Barta's bound for the XXZ model on a 16-site fragment of the face-centred cubic lattice

For 16 spins 1/2, H = Σ (−SᵢˣSⱼˣ − SᵢʸSⱼʸ + 0.5 SᵢᶻSⱼᶻ) over 34 bonds: 1–3, 1–4, 1–6, 2–4, 2–5, 2–7, 3–6, 3–9, 3–11, 4–6, 4–7, 4–9, 4–10, 5–7, 5–10, 5–12, 6–8, 6–9, 6–11, 7–8, 7–10, 7–12, 9–11, 9–13, 9–15, 10–12, 10–14, 10–16, 11–13, 11–15, 12–14, 12–16, 13–15, 14–16. Bound the lowest energy E with total Sᶻ = 0, and the step from E to the lowest energy with Sᶻ = 1.

Bounds are rounded outwards (lower ones down, upper ones up) unless marked “about”, and the stars' minima are rounded down. Errors and the step's range come from the printed bounds.

Every exchange element is −1/2, though the graph has odd loops, so E ≥ min Hψ/ψ for any ψ > 0 on the 12,870 configurations with 8 spins down. If a counts antiparallel bonds, ψ = 1 has Hψ/ψ = 4.25 − 0.75a. As a is at most 25 and averages 34×2×8×8/(16×15) = 272/15, −14.5 ≤ E ≤ −9.350.

Take ψ = tᵃ with t = 1.15. Exchanging an antiparallel bond's spins adds −½t^(the change in a) to the diagonal energy. The worst configuration at each a:
a | configurations | down spins of the worst | Hψ/ψ
25 | 8 | {1,2,8…13} | −2 − ½(1 + 2t⁻¹ + 8t⁻² + 11t⁻³ + 3t⁻⁴) ≥ −10.869
24 | 60 | {2,3,4,8,10,11,12,13} | −1.75 − ½(2 + 8t⁻¹ + 8t⁻² + 2t⁻³ + 3t⁻⁴ + t⁻⁵) ≥ −11.017
23 | 180 | {3,4,6,7,10,12,13,15} | −1.5 − ½(4t + 5 + 2t⁻¹ + 4t⁻² + 6t⁻³ + 2t⁻⁴) ≥ −11.227
22 | 566 | {3,4,5,8,9,10,13,14} | −1.25 − ½(4t + 6 + 6t⁻¹ + 6t⁻²) ≥ −11.428
21 | 1200 | {2,3,4,8,9,10,13,14} | −1 − ½(t² + 5t + 7 + 4t⁻¹ + 4t⁻²) ≥ −11.288
20 | 1912 | {4,5,6,8,9,10,13,14} | −0.75 − ½(2t² + 8t + 7 + 2t⁻¹ + t⁻²) ≥ −11.421
19 | 2320 | {1,4,5,6,9,10,13,14} | −0.5 − ½(t⁴ + t³ + 2t² + 6t + 7 + 2t⁻¹) ≥ −11.278
18 | 2182 | {1,3,5,7,10,11,12,13} | −0.25 − ½(t³ + 7t² + 8t + 2) ≥ −11.240
17 | 1544 | {3,5,7,8,10,11,12,13} | −½(t⁶ + t⁴ + 2t³ + 3t² + 6t + 4) ≥ −10.986
16 | 1070 | {1,4,5,7,10,12,13,15} | 0.25 − ½(2t⁴ + 4t³ + 5t² + 4t + t⁻¹) ≥ −10.582
15 | 752 | {1,2,5,7,8,12,13,15} | 0.5 − ½(4t⁴ + 3t³ + 4t² + 3t + t⁻¹) ≥ −10.085
14 | 458 | {1,2,4,5,7,10,13,15} | 0.75 − ½(t⁶ + 2t⁴ + 6t³ + 2t² + 3t) ≥ −9.766
13 | 272 | {2,4,5,7,9,10,13,15} | 1 − ½(t⁶ + t⁵ + 3t⁴ + 4t³ + 2t² + 2t) ≥ −9.300
12 | 152 | {1,2,4,5,7,10,12,13} | 1.25 − ½(3t⁶ + 4t³ + 3t² + t + 1) ≥ −8.321
11 | 96 | {1…6,9,11} | 1.5 − ½(2t⁶ + t⁴ + 4t³ + 3t² + 1) ≥ −7.214
10 | 50 | {1,2,3,4,6,7,8,9} | 1.75 − ½(t⁸ + 2t⁵ + t⁴ + 4t³ + t² + t) ≥ −6.944
9 | 16 | {1,2,4,6,9,11,13,15} | 2 − ½(t⁸ + t⁶ + t⁴ + 2t³ + t² + t + 1 + t⁻¹) ≥ −5.253
8 | 16 | {1,2,3,4,6,9,11,13} | 2.25 − ½(t⁸ + 2t⁶ + 3t³ + t² + 1) ≥ −5.036
7 | 12 | {1,3,4,6,8,9,11,13} | 2.5 − ½(t⁶ + 2t⁴ + 2t³ + t² + 1) ≥ −3.088
4 | 4 | {1,3,4,6,9,11,13,15} | 3.25 − ½(3t⁶ + t³) ≥ −0.981
So E ≥ −11.428. Raising t worsens the row a = 20, and lowering it a = 22. Numerically, those values of a hold 23% and 14% of the true state's weight.

For comparison, a star of d bonds with Sᶻ = m has its lowest level at −Δ/4 − ½√((d+1)²/4 + (Δ² − 1)m²) if |m| ≤ (d − 1)/2, where Δ = 0.5 is the zz coupling. Its polarized states, at Δd/4, lie higher. H is half the sum of the stars of 2, 3, 4, 5 and 6 bonds around every site, with the minima −0.125 − ½√(1.5² − 0.75×0.5²), −0.125 − 4/4, −0.125 − ½√(2.5² − 0.75×0.5²), −0.125 − 6/4 and −0.125 − ½√(3.5² − 0.75×0.5²), so E ≥ ½(−0.844 − 6×1.125 − 2×1.357 − 2×1.625 − 5×1.862) = −11.434.

The eigenvector certifies −10.42617 ≤ E ≤ −10.42616. Barta's and Rayleigh's bounds, each optimized, with parameters counted after symmetry and errors relative to that upper end:
  tᵃ (1 parameter): −11.424 (9.6%) and −10.214 (2.0%)
  a factor per bond (15 parameters): −10.936 (4.9%) and −10.325 (0.97%)
  + pairs at distance 2 (32 parameters, 0.5 s): −10.698 (2.6%) and −10.406 (0.19%)
  + all pairs (42 parameters, 0.6 s): −10.628 (1.9%) and −10.4237 (0.024%)
Rayleigh's best t is about 1.226, and at its unrounded value Barta's bound is about −12.6.

With 7 spins down, such functions give [−10.443, −10.2238]. So by them alone the step lies between −10.443 + 10.4237 = −0.0193 and −10.2238 + 10.628 = 0.4042, which doesn't even show its sign. That sector's eigenvector certifies [−10.22717, −10.22716], and the two eigenvectors narrow the difference to [0.19899, 0.19901].